Partition function of an Ising spin glass on a 2×4 grid with both diagonals

Spins σ = ±1 on sites a to h have H = −ΣJσσ′ over 16 bonds.
J = 1: af, bf, bg, cf, cg, dg, gh
J = −1: ab, ae, bc, be, cd, ch, dh, ef, fg
Bound ln Z at kT = 1.

Bounds are rounded outwards (lower ones down, upper ones up), and the gaps between them come from the printed numbers.

As a trial state, keep only the tree ae, af, bg, cf, ch, dg, fg. Correlations multiply along it, with t = tanh(1) = 0.7616, so the other bonds' J⟨σσ⟩ are: ab via fg, t³; bc via gf, t³; be via gfa, −t⁴; bf via g, −t²; cd via fg, t³; cg via f, −t²; dh via gfc, −t⁴; ef via a, t²; gh via fc, t³. Gibbs–Bogoliubov adds (−t² + 4t³ − 2t⁴)/T to 8 ln 2 + 7 ln cosh(1), so ln Z ≥ 9.095. Retuning the tree's correlations gives 9.288, with af moving most, to 0.96.

If a random tree contains each bond with probability ρ, then H is the mean of tree models with couplings J/ρ, and convexity bounds ln Z from above. With the three trees
ab, ae, cd, ch, ef, fg, gh
af, bc, be, bf, dg, dh, fg
af, bg, cf, cg, ch, dg, ef
equally likely, ln Z ≤ 8 ln 2 + (11/3) ln cosh(3) + (10/3) ln cosh(3/2) ≤ 16.865. Over all 2,304 spanning trees, ρ is the effective resistance: 1/3 on bf, cg; 5/12 on bc, bg, cf, fg; 11/24 on ab, af, be, cd, ch, dg, ef, gh; 1/2 on ae, dh. That gives 16.773.

Any n sites can hold Σρ ≤ n − 1, and within that limit the best ρ evens out |J|/ρ. The densest part is the whole graph, with Σ|J| = 16 for seven tree bonds. So ln Z ≤ 8 ln 2 + 7 ln cosh(16/7) ≤ 16.766, whatever the signs.

Splitting Z by the relative signs of some spins merges them into one, which feels the sum of their fields. Each line bounds one branch's ln Z with its own best ρ, after any constant ΣJσσ′/T among the merged spins.
b = f: field −2e; 1 + 7 ln 2 + 4 ln cosh(2) + ln cosh(1) ≤ 11.5859
b = −f: field −2a − 2c + 2g; −1 + 7 ln 2 + 4 ln cosh(5/2) + ln cosh(2) + ln cosh(1) ≤ 12.8651
b = f = c: field −d − 2e + g − h; 1 + 6 ln 2 + 4 ln cosh(2) + ln cosh(1) ≤ 10.8927
b = f = −c: field d − 2e − g + h; 1 + 6 ln 2 + 4 ln cosh(2) + ln cosh(1) ≤ 10.8927
b = −f = c: field −2a − d + 3g − h; −3 + 6 ln 2 + ln cosh(3) + 2 ln cosh(5/2) + ln cosh(2) + ln cosh(1) ≤ 8.8542
b = −f = −c: field −2a + d + g + h; 1 + 6 ln 2 + 4 ln cosh(2) + ln cosh(1) ≤ 10.8927
b = f = c = d: field −2e + 2g − 2h; 5 ln 2 + 2 ln cosh(5/2) + ln cosh(2) + ln cosh(1) ≤ 8.8517
b = f = c = −d: field −2e; 2 + 5 ln 2 + ln cosh(2) + 2 ln cosh(1) ≤ 7.6584
b = f = −c = d: field −2e; 2 + 5 ln 2 + ln cosh(2) + 2 ln cosh(1) ≤ 7.6584
b = f = −c = −d: field −2e − 2g + 2h; 5 ln 2 + 2 ln cosh(5/2) + ln cosh(2) + ln cosh(1) ≤ 8.8517
b = −f = c = d: field −2a + 4g − 2h; −4 + 5 ln 2 + ln cosh(4) + ln cosh(3) + ln cosh(2) + ln cosh(1) ≤ 6.8411
b = −f = c = −d: field −2a + 2g; −2 + 5 ln 2 + 2 ln cosh(2) + 2 ln cosh(1) ≤ 4.9834
b = −f = −c = d: field −2a + 2g; 2 + 5 ln 2 + 2 ln cosh(2) + 2 ln cosh(1) ≤ 8.9834
b = −f = −c = −d: field −2a + 2h; 5 ln 2 + 2 ln cosh(2) + 2 ln cosh(1) ≤ 6.9834
The table sums Z over these branches and those of further splits, giving each its own retuned tree for the lower bound. The spins are picked greedily for the upper bound, in an untimed search. Gaps are relative to ln Z − 8 ln 2, which by enumeration is 4.132.
spins merged | ln Z ≥ | ln Z ≤ | gap | time
bf | 9.523 | 13.111 | 87% | 0.07 s
bfc | 9.532 | 12.034 | 61% | 0.1 s
bfcd | 9.672 | 10.252 | 14% | 0.1 s
bfcdg | 9.676 | 9.677 | 0.024% | 0.02 s

Of twelve rings of 3 bonds, 10 are frustrated; of 17 rings of 4 bonds, abef, abfe, bcfe and befg are frustrated. Enumeration gives the levels −8 (×2), −6 (×18), −4 (×42), −2 (×50), … and ln Z = 9.677. Bethe's choice ρ = 1 gives 12.486, which the bounds already show to be too high. At other temperatures, without branching, ln Z is bounded as follows.
T | tree ≥ | exact | reweighted ≤
4 | 5.78 | 5.95 | 6.64
2 | 6.49 | 6.90 | 9.38
1/2 | 16.79 | 16.85 | 32.70
1/4 | 32.69 | 32.70 | 64.70